Building the Kantorovich potential of four electrons on 11 sites of a triangular lattice

A finite lattice model has four electrons, at most one per site. Along two unit vectors at 60°, the sites are A (3,0), B (4,0), C (1,1), D (2,1), E (3,1), F (4,1), G (0,2), H (1,2), J (2,2), K (3,2), L (1,3):

      A B
   C D E F
  G H J K
     L

The gate-screened pair energy 120(1/r − 1/√(r² + 36)) is rounded to w = 100, 50, 41, 27, 22, 17, 16 at squared distances r² = 1, 3, 4, 7, 9, 12, 13. The mean occupations are ρ = A 0.2, B 0.1, C 0.95, D 0.45, E 0.2, F 0.1, G 0.4, H 0.75, J 0.35, K 0.15, L 0.35. A plan is a mixture of configurations (lists of occupied sites) with these means, and V is the least mean repulsion of any plan. No quantum state with these occupations has less.

The pair energies are
    B  C   D   E   F   G   H   J   K   L
A 100 50 100 100  50  27  41  50  41  27
B     27  50 100 100  17  27  41  50  22
C        100  41  22 100 100  50  27  41
D            100  41  50 100 100  50  50
E                100  27  50 100 100  41
F                     16  27  50 100  27
G                        100  41  22  50
H                            100  41 100
J                                100 100
K                                     50

Given any potential u on the sites, call a configuration's repulsion minus its sum of u its net energy. If c is the lowest of the 330 net energies, averaging gives V ≥ c + Σ u_i ρ_i. Start from the Hartree potential Σ_{j≠i} w_ij ρ_j, rounded: u = A 202, B 155, C 219, D 299, E 237, F 148, G 242, H 280, J 273, K 183, L 217. The lowest is DEGL, with c = 318 − 299 − 237 − 242 − 217 = −677, so V ≥ −677 + 966.45 = 289.45.

If every lowest configuration has at most k electrons in a set S, but ρ(S) > k, raising u on S by δ gains δ(ρ(S) − k), until a fuller configuration ties. Each step scans many sets for an S with a large gain. It lists the configurations that are lowest, then one that ties with them soonest and its present net energy.
1. S = CH has ρ = 1.7 but gets none from DEGL. DGHK has 1 there, at 363 − 299 − 242 − 280 − 183 = −641, so δ = 36. Now u = (202, 155, 255, 299, 237, 148, 242, 316, 273, 183, 217), c = −677, V ≥ 350.65.
2. S = C has ρ = 0.95 but gets none from DEGL, DGHK. ACHK has 1 there, at 300 − 202 − 255 − 316 − 183 = −656, so δ = 21. Now u = (202, 155, 276, 299, 237, 148, 242, 316, 273, 183, 217), c = −677, V ≥ 370.6.
3. S = CD has ρ = 1.4 but gets 1 from ACHK, DEGL, DGHK. CDFL has 2 there, at 281 − 276 − 299 − 148 − 217 = −659, so δ = 18. Now u = (202, 155, 294, 317, 237, 148, 242, 316, 273, 183, 217), c = −695, V ≥ 377.8.
4. S = CDGHJL has ρ = 3.25 but gets at most 3 from ACHK, CDFL, DEGL, DGHK. CDGJ has 4 there, at 441 − 294 − 317 − 242 − 273 = −685, so δ = 10. Now u = (202, 155, 304, 327, 237, 148, 252, 326, 283, 183, 227), c = −725, V ≥ 380.3.
5. S = CGH has ρ = 2.1 but gets at most 2 from CDFL, CDGJ, DEGL, DGHK. CEGH has 3 there, at 418 − 304 − 237 − 252 − 326 = −701, so δ = 24. Now u = (202, 155, 328, 327, 237, 148, 276, 350, 283, 183, 227), c = −773, V ≥ 382.7.
6. S = FL has ρ = 0.45 but gets none from CDGJ, CEGH, DGHK. CEHL has 1 there, at 373 − 328 − 237 − 350 − 227 = −769, so δ = 4. Now u = (202, 155, 328, 327, 237, 152, 276, 350, 283, 183, 231), c = −773, V ≥ 384.5.
7. S = BCDFH has ρ = 2.35 but gets 2 from CDGJ, CEGH, CEHL, DGHK. BCHJ has 3 there, at 345 − 155 − 328 − 350 − 283 = −771, so δ = 2. Now u = (202, 157, 330, 329, 237, 154, 276, 352, 283, 183, 231), c = −777, V ≥ 385.2.
8. S = ABCFGKL has ρ = 2.25 but gets 2 from BCHJ, CDGJ, CEGH, CEHL, DFGH, DGHK. CDGL has 3 there, at 391 − 330 − 329 − 276 − 231 = −775, so δ = 2. Now u = (204, 159, 332, 329, 237, 156, 278, 352, 283, 185, 233), c = −781, V ≥ 385.7.
9. S = ACFK has ρ = 1.4 but gets 1 from BCHJ, CDGJ, CDGL, CEGH, CEHL, DFGH, DGHK. ACHJ has 2 there, at 391 − 204 − 332 − 352 − 283 = −780, so δ = 1. Now u = (205, 159, 333, 329, 237, 157, 278, 352, 283, 186, 233), c = −782, V ≥ 386.1.
10. S = CFGHJKL has ρ = 3.05 but gets 3 from ACHJ, BCHJ, CDGJ, CDGL, CDHK, CEGH, CEHL, DFGH, DGHK. CFHJ has 4 there, at 349 − 333 − 157 − 352 − 283 = −776, so δ = 6. Now u = (205, 159, 339, 329, 237, 163, 284, 358, 289, 192, 239), c = −800, V ≥ 386.4.

The lowest configurations can now be mixed into ρ, and such a plan attains the bound:
probability | configuration | repulsion | sum of u
0.25 | CDGL | 100 + 100 + 41 + 50 + 50 + 50 = 391 | 1191
0.2 | ACHJ | 50 + 41 + 50 + 100 + 50 + 100 = 391 | 1191
0.15 | CDHK | 100 + 100 + 27 + 100 + 50 + 41 = 418 | 1218
0.1 | BCHJ | 27 + 27 + 41 + 100 + 50 + 100 = 345 | 1145
0.1 | CEGH | 41 + 100 + 100 + 27 + 50 + 100 = 418 | 1218
0.1 | CEHL | 41 + 100 + 41 + 50 + 41 + 100 = 373 | 1173
0.05 | CFHJ | 22 + 100 + 50 + 27 + 50 + 100 = 349 | 1149
0.05 | DFGH | 41 + 50 + 100 + 16 + 27 + 100 = 334 | 1134
Hence V = 0.25·391 + 0.2·391 + 0.15·418 + 0.1·345 + 0.1·418 + 0.1·373 + 0.05·349 + 0.05·334 = 386.4, which is 96.77 below the mean field, Σ_{i<j} w_ij ρ_i ρ_j ≈ 483.17. Relative to that 96.77, the gap was 100% initially, 16% after step 2, 3.8% after step 5, 0.72% after step 8 and 0.31% after step 9.